Temple and Schur bounds for Mn₃Cu as a centred triangle

Site 1 is Cu²⁺ (s = 1/2); sites 2, 3, 4 are Mn²⁺ (s = 5/2). H = Σ J Sᵢ·Sⱼ over 6 bonds (model values, cm⁻¹):
J = 25 on 1–2, 1–4
J = 20 on 1–3
J = 1 on 2–3, 2–4, 3–4
Bound E(S), the lowest energy of total spin S, and find the ground state's spin.

Bounds are rounded outwards (lower ones down, upper ones up), and the squared elements w and the terms of Schur's sum are rounded up. Errors and differences come from the printed numbers.

With S(…) summing spins, H is H₀ = S₂·S₄ + S(2,4)·S₃ + 25 S₁·S(2,3,4) plus V = −5 S₁·S₃. If S(2,4) and S(2,3,4) have spins a and b, H₀ has Kambe's levels ε = −12 b(b+1) + 12.5 S(S+1) − 22.5. Also −5 S₁·S₃ ≥ −5×(1/2)×(5/2) = −6.25.

By Weyl, a sector's nth level is at least its nth ε − 6.25; ρ is this bound for n = 2. Its first Kambe state has ⟨H⟩ = η ≥ E, where each bond of V adds J × projection factors × the dot product of the groups it joins. V's squared elements w to other states follow from 6j symbols, and only nonzero ones are listed. Temple gives E ≥ η − Σw/(ρ − η) if η < ρ. The Schur complement gives E ≥ L if L < ρ and Σ w/(ε − 6.25 − L) ≤ η − L.

S = 7, 3 multiplets: (a, b) = (5, 15/2) at ε = −87.5, (4, 13/2) at 92.5, (5, 13/2) at 92.5.
  η = −87.5 − 5×(1/3)×(−17/4) = −965/12, between −80.416667 and −80.416666, and ρ = 86.25.
  To (5, 13/2) at 92.5: w = 5²×8/9 < 22.2223
  Temple: E ≥ −80.416667 − 22.2223/166.666666 ≥ −80.5501.
  Schur: L = −80.5499 works, as 22.2223/166.7999 ≤ 0.133228 ≤ 0.133233.

S = 6, 5 multiplets: (a, b) = (4, 13/2) at ε = −82.5, (5, 13/2) at −82.5, (3, 11/2) at 73.5, (4, 11/2) at 73.5, …
  η = −82.5 − 5×(5/13)×(−15/4) = −3915/52, between −75.2885 and −75.2884. The lowest ε is degenerate, so Weyl's E ≥ −88.75 stands.

S = 5, 7 multiplets: (a, b) = (3, 11/2) at ε = −76.5, (4, 11/2) at −76.5, (5, 11/2) at −76.5, (2, 9/2) at 55.5, …
  η = −76.5 − 5×(5/11)×(−13/4) = −3041/44, between −69.1137 and −69.1136. The lowest ε is degenerate, so Weyl's E ≥ −82.75 stands.

S = 4, 9 multiplets: (a, b) = (2, 9/2) at ε = −69.5, (3, 9/2) at −69.5, (4, 9/2) at −69.5, (5, 9/2) at −69.5, …
  η = −69.5 − 5×(5/9)×(−11/4) = −2227/36, between −61.8612 and −61.8611. The lowest ε is degenerate, so Weyl's E ≥ −75.75 stands.

Diagonalization certifies −80.5486 ≤ E(7) ≤ −80.5485. Errors from that upper end, relative to η − E ≈ −80.416666 + 80.5485 = 0.131834, with Schur and Ritz keeping the lowest Kambe states exactly:
  Weyl: ≥ −93.75 (10014%)
  Temple: ≥ −80.5501 (1.2%)
  1 state: ≥ −80.5499 (1.1%), ≤ −80.416666 (100%)
Second-order perturbation theory, −80.416666 − 22.2223/180 ≈ −80.5401, is too high by 6.4% of η − E.

For other spins Weyl gives E(3) ≥ −67.75 from (1, 7/2), E(2) ≥ −58.75 from (0, 5/2), E(1) ≥ −48.75 from (1, 3/2), and no less for the rest. That leaves S = 5, 6 and 7 open. With every sector diagonalized, E(7) ≤ −80.5485 and any other spin has E ≥ −77.4811, so 7 is lowest, by at least 3.0674 cm⁻¹.